Concavity in a coupling for the quantum Fredrickson–Andersen model on an open chain of four sites

The bonds ⟨ij⟩ are 1–2, 2–3, 3–4. Each site is 0 or 1 (excited, at energy δ), and at least one is excited. A site flips with amplitude −g times its number of excited neighbours. Bound the lowest eigenvalue E(δ) over the whole range given, and at its midpoint the ground-state mean O of dH/dδ, which is the number of excited sites.
  (a) g = 1; 3 ≤ δ ≤ 9
  (b) g = 3 on sites 1, 4 and 1 elsewhere; 2 ≤ δ ≤ 4
  (c) g = 1; 6 ≤ δ ≤ 10

Bounds are rounded outwards (lower ones down, upper ones up). Percentages come from the rounded numbers as printed.

(a) No off-diagonal element is positive, so by Perron–Frobenius some ground state is nonnegative and has every symmetry. Up to the site permutation (1 4)(2 3), the amplitudes (with their weights) are ψ₁ on 1000 (2), ψ₂ on 0100 (2), ψ₃ on 1100 (2), ψ₄ on 1010 (2), ψ₅ on 1001 (1), ψ₆ on 0110 (1), ψ₇ on 1110 (2), ψ₈ on 1101 (2), ψ₉ on 1111 (1). The weight w counts the configurations that share an amplitude. H is symmetric for the squared norm Σ wψ², and ⟨H⟩ = Σ wψ(Hψ)/Σ wψ². On the amplitudes, H acts as
  (Hψ)₁ = δψ₁ − ψ₃
  (Hψ)₂ = δψ₂ − ψ₃ − ψ₆
  (Hψ)₃ = −ψ₁ − ψ₂ + 2δψ₃ − ψ₇
  (Hψ)₄ = 2δψ₄ − 2ψ₇ − ψ₈
  (Hψ)₅ = 2δψ₅ − 2ψ₈
  (Hψ)₆ = −2ψ₂ + 2δψ₆ − 2ψ₇
  (Hψ)₇ = −ψ₃ − 2ψ₄ − ψ₆ + 3δψ₇ − ψ₉
  (Hψ)₈ = −ψ₄ − ψ₅ + 3δψ₈ − 2ψ₉
  (Hψ)₉ = −2ψ₇ − 4ψ₈ + 4δψ₉

For any positive ψ, the lowest level is a weighted average of the entry-by-entry ratios Hψ/ψ, as the overlap of ψ with that nonnegative ground state shows. So the least ratio is a lower bound (Barta). Barta's bound at the two ends:
  at δ = 3, ψ = (6, 15, 6, 2, 1, 9, 3, 1, 1) gives Hψ = (12, 30, 12, 5, 4, 18, 7, 4, 2) and E ≥ 2
  at δ = 9, ψ = (24, 58, 9, 1, 1, 13, 2, 1, 1) gives Hψ = (207, 500, 78, 13, 16, 114, 29, 23, 28) and E ≥ 250/29 ≥ 8.62
A minimum of linear functions is concave, so in between E lies above the chord through these bounds: E ≥ −1.309 + 1.103δ, with its left end kept and its slope rounded down.

The trial state (6, 15, 3, 0, 0, 5, 1, 0, 0) gives
  E ≤ [−36 − 240 − 132 − 160 − 16 + (72 + 450 + 36 + 50 + 6)δ]/(72 + 450 + 18 + 25 + 2) = (−584 + 614δ)/567,
so 5.309 ≤ E(6) ≤ 5.47. The midpoint's ground state is a trial state at both ends, so E(midpoint ± s) ≤ E(midpoint) ± sO. Thus (8.62 − 5.47)/3 ≤ O ≤ (5.47 − 2)/3, or 1.050 ≤ O ≤ 1.157. Numerically (uncertified) E(6) ≈ 5.458 and O ≈ 1.083, so the range is 9.9% of |O|.

(b) Now
  (Hψ)₁ = δψ₁ − ψ₃
  (Hψ)₂ = δψ₂ − 3ψ₃ − ψ₆
  (Hψ)₃ = −ψ₁ − 3ψ₂ + 2δψ₃ − ψ₇
  (Hψ)₄ = 2δψ₄ − 2ψ₇ − 3ψ₈
  (Hψ)₅ = 2δψ₅ − 2ψ₈
  (Hψ)₆ = −2ψ₂ + 2δψ₆ − 6ψ₇
  (Hψ)₇ = −ψ₃ − 2ψ₄ − 3ψ₆ + 3δψ₇ − 3ψ₉
  (Hψ)₈ = −3ψ₄ − ψ₅ + 3δψ₈ − 2ψ₉
  (Hψ)₉ = −6ψ₇ − 4ψ₈ + 4δψ₉

Barta's bound at the two ends:
  at δ = 2, ψ = (5, 25, 19, 18, 5, 41, 32, 14, 25) gives Hψ = (−9, −48, −36, −34, −8, −78, −61, −25, −48) and E ≥ −1.92
  at δ = 4, ψ = (13, 53, 30, 7, 2, 32, 16, 4, 8) gives Hψ = (22, 90, 52, 12, 8, 54, 28, 9, 16) and E ≥ 27/16 ≥ 1.68
The chord gives E ≥ −5.52 + 1.8δ.

The trial state (3, 14, 9, 4, 1, 13, 8, 3, 5) gives
  E ≤ [−54 − 1120 − 954 − 200 − 6 − 988 − 1136 − 138 − 300 + (18 + 392 + 324 + 64 + 2 + 338 + 384 + 54 + 100)δ]/(18 + 392 + 162 + 32 + 1 + 169 + 128 + 18 + 25) = (−4896 + 1676δ)/945,
so −0.120 ≤ E(3) ≤ 0.14. The ends then give (1.68 − 0.14) ≤ O ≤ (0.14 + 1.92), or 1.540 ≤ O ≤ 2.060. Numerically E(3) ≈ 0.136 and O ≈ 1.761, so the range is 30% of |O|.

(c) Now
  (Hψ)₁ = δψ₁ − ψ₃
  (Hψ)₂ = δψ₂ − ψ₃ − ψ₆
  (Hψ)₃ = −ψ₁ − ψ₂ + 2δψ₃ − ψ₇
  (Hψ)₄ = 2δψ₄ − 2ψ₇ − ψ₈
  (Hψ)₅ = 2δψ₅ − 2ψ₈
  (Hψ)₆ = −2ψ₂ + 2δψ₆ − 2ψ₇
  (Hψ)₇ = −ψ₃ − 2ψ₄ − ψ₆ + 3δψ₇ − ψ₉
  (Hψ)₈ = −ψ₄ − ψ₅ + 3δψ₈ − 2ψ₉
  (Hψ)₉ = −2ψ₇ − 4ψ₈ + 4δψ₉

Barta's bound at the two ends:
  at δ = 6, ψ = (20, 49, 11, 2, 1, 16, 3, 1, 1) gives Hψ = (109, 267, 60, 17, 10, 88, 22, 13, 14) and E ≥ 267/49 ≥ 5.44
  at δ = 10, ψ = (21, 50, 7, 1, 1, 10, 1, 1, 1) gives Hψ = (203, 483, 68, 17, 18, 98, 10, 26, 34) and E ≥ 9.66
The chord gives E ≥ −0.89 + 1.055δ.

The trial state (5, 12, 2, 0, 0, 3, 0, 0, 0) gives
  E ≤ [−20 − 120 − 68 − 72 + (50 + 288 + 16 + 18)δ]/(50 + 288 + 8 + 9) = (−280 + 372δ)/355,
so 7.550 ≤ E(8) ≤ 7.6. The ends then give (9.66 − 7.6)/2 ≤ O ≤ (7.6 − 5.44)/2, or 1.030 ≤ O ≤ 1.080. Numerically E(8) ≈ 7.585 and O ≈ 1.049, so the range is 4.8% of |O|.